Density-matrix bounds for H₂BPH⁻ as it twists about B–P, (8e, 7o)

The model geometry is planar Cs, with these bond lengths in Å: B–P 1.82; B–H1 1.23; B–H2 1.22; P–H3 1.44. Angles: H1–B–P 119°, H2–B–P 125°, H3–P–B 99°. Dihedral: H1–B–P–H3 180°. From there the two halves turn rigidly about B–P, until the dihedral H1–B–P–H3 is θ = 180°, 160°, 140°, 125°, 110°, 100° and 90°. At each point H is the Coulomb Hamiltonian of 8 electrons in the 7 natural orbitals of a singlet CASSCF/def2-SVP solution, with 8 inner orbitals kept full. This finite model is defined by its integrals in double precision, and its lower bounds say nothing about the continuum.

Orbitals at 180° (main atomic weights):
1: σ(B–P); P 3s 68%, P 3p 15%
2: σ(B–H2); H2 1s 52%, B 2p 30%
3: σ(B–P); P 3p 62%, B 2p 25%
4: π(B–P); P 3p 69%, B 2p 30%
5: π*(B–P); B 2p 65%, P 3p 30%
6: σ*(B–P); P 3p 32%, B 2s 29%, B 2p 17%, non-valence 10%
7: σ*(B–H2); H2 1s 39%, B 2p 38%, non-valence 11%

E(θ) is H's lowest singlet eigenvalue, in millihartree (mEh) from −367.023 hartree. The correlation energy will mean its depth below the restricted Hartree–Fock solution of H that is reached from Φ, the closed-shell determinant of these orbitals with most weight in that state. How do the lower bounds hold up along this path, and do MP2 or coupled cluster fall below them?

Energy bounds are rounded outwards (lower ones down, upper ones up), and MP2, CCSD and CCSD(T) energies towards E. The bounds' gaps, and the percentages that follow, come from the printed numbers.

⟨H⟩ is linear in the one- and two-electron density matrices (the moments), so its minimum under conditions that every state obeys is a lower bound, here certified in interval arithmetic. The minimizing moments are called the optimum. With annihilators a, occupations n = a†a and their total N, ⟨B†B⟩ ≥ 0 for any linear combination B of monomials aa (D), a†a† (Q) or a†a (G). For aaa (T1) or a†aa (T2), the three-electron terms cancel in ⟨B†B + BB†⟩ ≥ 0. The moments are spin-invariant, and obey the sum rules ⟨X(N − 8)⟩ = ⟨XS_z⟩ = 0 for X = 1 or a†a.

Full CI gives the trial state Ψ, which is numerically exact, so the gaps below are the lower bounds' own slack.
θ | natural occupations | weight of Φ | correlation energy | E ≤
180° | 2.00 1.98 1.97 1.95 0.06 0.03 0.02 | 0.95 | 53.9 | −54.607
160° | 2.00 1.98 1.97 1.95 0.06 0.03 0.02 | 0.95 | 53.9 | −49.911
140° | 2.00 1.98 1.97 1.94 0.06 0.03 0.02 | 0.95 | 53.8 | −36.236
125° | 2.00 1.98 1.97 1.94 0.06 0.03 0.02 | 0.95 | 53.2 | −20.932
110° | 2.00 1.98 1.98 1.94 0.06 0.03 0.02 | 0.95 | 51.3 | −2.814
100° | 2.00 1.98 1.98 1.96 0.04 0.03 0.02 | 0.96 | 48.1 | 9.010
90° | 2.00 1.99 1.98 1.97 0.03 0.02 0.02 | 0.97 | 43.4 | 16.685

Lower bounds, with each gap as a share of the correlation energy:
θ | DQ | DQG | DQG+T1 | DQG+T1+T2
180° | −197.4 (265%) | −59.84 (9.7%) | −56.145 (2.9%) | −54.750 (0.27%)
160° | −192.4 (264%) | −55.18 (9.8%) | −51.460 (2.9%) | −50.053 (0.26%)
140° | −177.6 (263%) | −41.57 (9.9%) | −37.809 (2.9%) | −36.376 (0.26%)
125° | −160.2 (262%) | −26.27 (10%) | −22.514 (3.0%) | −21.067 (0.25%)
110° | −137.7 (263%) | −7.92 (10%) | −4.368 (3.0%) | −2.935 (0.24%)
100° | −117.7 (263%) | 4.50 (9.4%) | 7.586 (3.0%) | 8.917 (0.19%)
90° | −88.5 (242%) | 13.19 (8.1%) | 15.586 (2.5%) | 16.629 (0.13%)
mean seconds | 0.2 | 0.3 | 0.6 | 5.3

Next is the DQG optimum, uncertified. An eigenvalue is the least value of a condition's mean square over B with coefficients of norm 1 (– if above −10⁻⁵).
θ | DQG gap | largest difference from Ψ's occupations | T1 eigenvalue | T2 eigenvalue | gap closed by T1
180° | 5.233 | 0.0093 | −0.0054 | −0.0070 | 71%
160° | 5.269 | 0.0096 | −0.0054 | −0.0072 | 71%
140° | 5.334 | 0.010 | −0.0056 | −0.0074 | 71%
125° | 5.338 | 0.010 | −0.0058 | −0.0076 | 70%
110° | 5.106 | 0.0098 | −0.0058 | −0.0076 | 70%
100° | 4.51 | 0.0077 | −0.0052 | −0.0070 | 68%
90° | 3.495 | 0.0041 | −0.0035 | −0.0054 | 69%

At 180°, Ψ has the leading weights |2222000⟩ 0.950, |2220200⟩ 0.018, |2211110⟩ 0.011 (digits are occupations of that point's natural orbitals, in order). The DQG optimum violates T1, for example on orbitals 2 [σ(B–H2)], 5 [π*(B–P)], 6 [σ*(B–P)] and 7 [σ*(B–H2)]. Take B₁ = a₆↑a₅↑a₂↓ and B₂ = a₇↑a₅↑a₂↓ (braces are anticommutators).
rounded mean of | Ψ | DQG
{B₁†, B₁} = n₂↓n₅↑n₆↑ + (1−n₂↓)(1−n₅↑)(1−n₆↑) = 1 − n₂↓ − n₅↑ − n₆↑ + n₂↓n₅↑ + n₂↓n₆↑ + n₅↑n₆↑ | 0.0094 | 0.0069
{B₂†, B₂} = n₂↓n₅↑n₇↑ + (1−n₂↓)(1−n₅↑)(1−n₇↑) | 0.0020 | −0.0002
{B₁†, B₂} = [n₂↓n₅↑ − (1−n₂↓)(1−n₅↑)]a†₆↑a₇↑ = −(1 − n₂↓ − n₅↑)a†₆↑a₇↑ | 0.0034 | 0.0031
The last column's −0.0002 for B₂ is already impossible, and the cross term makes it worse. For B = B₁ − 2B₂, ⟨B†B + BB†⟩ = 0.0069 − 4×0.0002 − 4×0.0031 = −0.0063, against 0.0038 in Ψ. Alone, this 2×2 block gives E ≥ −59.74, closing 1.9% of the gap.

That optimum also violates T2, for example on orbitals 2 [σ(B–H2)], 3 [σ(B–P)] and 7 [σ*(B–H2)]. Take B₁ = a†₃↓a₇↓a₂↑ and B₂ = a†₂↓a₇↓a₂↑.
rounded mean of | Ψ | DQG
{B₁†, B₁} = n₂↑(1−n₃↓)n₇↓ + (1−n₂↑)n₃↓(1−n₇↓) = n₃↓ − n₂↑n₃↓ + n₂↑n₇↓ − n₃↓n₇↓ | 0.0031 | 0.0021
{B₂†, B₂} = n₂↑(1−n₂↓)n₇↓ + (1−n₂↑)n₂↓(1−n₇↓) | 0.0017 | 0.0007
{B₁†, B₂} = −[n₂↑n₇↓ − (1−n₂↑)(1−n₇↓)]a†₂↓a₃↓ = (1 − n₂↑ − n₇↓)a†₂↓a₃↓ | −0.0012 | −0.0026
In the last column the cross term's size exceeds the Cauchy–Schwarz limit √(0.0021×0.0007) = 0.0012. For B = B₁ + B₂, ⟨B†B + BB†⟩ = 0.0021 + 0.0007 − 2×0.0026 = −0.0024, against 0.0024 in Ψ. Alone, this 2×2 block gives E ≥ −59.76, closing 1.5% of the gap.

At 140°, Ψ has the leading weights |2222000⟩ 0.948, |2220200⟩ 0.021, |2211110⟩ 0.010. The DQG optimum violates T1, for example on orbitals 2 [σ(B–H2)], 5 [π*(B–P)], 6 [σ*(B–P)] and 7 [σ*(B–H2)]. Take B₁ = a₆↑a₅↑a₂↓ and B₂ = a₇↑a₅↑a₂↓.
rounded mean of | Ψ | DQG
{B₁†, B₁} = n₂↓n₅↑n₆↑ + (1−n₂↓)(1−n₅↑)(1−n₆↑) = 1 − n₂↓ − n₅↑ − n₆↑ + n₂↓n₅↑ + n₂↓n₆↑ + n₅↑n₆↑ | 0.0093 | 0.0067
{B₂†, B₂} = n₂↓n₅↑n₇↑ + (1−n₂↓)(1−n₅↑)(1−n₇↑) | 0.0020 | −0.0002
{B₁†, B₂} = [n₂↓n₅↑ − (1−n₂↓)(1−n₅↑)]a†₆↑a₇↑ = −(1 − n₂↓ − n₅↑)a†₆↑a₇↑ | −0.0033 | −0.0030
The last column's −0.0002 for B₂ is already impossible, and the cross term makes it worse. For B = B₁ + 2B₂, ⟨B†B + BB†⟩ = 0.0067 − 4×0.0002 − 4×0.0030 = −0.0061, against 0.0041 in Ψ. Alone, this 2×2 block, the better of two tried, gives E ≥ −41.50, closing 1.3% of the gap.

MP2, CCSD (iterated from the CISD amplitudes) and CCSD(T) are floating-point values for the same H, on the restricted Hartree–Fock solution that Φ relaxes to.
θ | HOMO–LUMO gap (hartree) | MP2 | CCSD | CCSD(T)
180° | 0.48 | −41.1 | −53.97 | −54.410
160° | 0.47 | −36.3 | −49.26 | −49.71
140° | 0.46 | −22.3 | −35.54 | −36.02
125° | 0.44 | −6.8 | −20.19 | −20.71
110° | 0.45 | 10.9 | −2.09 | −2.60
100° | 0.49 | 21.5 | 9.58 | 9.185
90° | 0.59 | 27.9 | 17.01 | 16.788
All the values shown lie above the upper bounds, and so above E.

One point's lower bound and another's upper bound enclose E(90°) − E(180°), which the trial energies put at 71.292.
conditions | at least | at most | width over that
DQG | 13.19 − (−54.607) = 67.797 | 16.685 − (−59.84) = 76.525 | 12%
DQG+T1 | 15.586 − (−54.607) = 70.193 | 16.685 − (−56.145) = 72.83 | 3.7%
DQG+T1+T2 | 16.629 − (−54.607) = 71.236 | 16.685 − (−54.750) = 71.435 | 0.28%
DQG+T1 proves that 180° is the lowest of these points in this orbital space, whereas DQG cannot rule out 160°.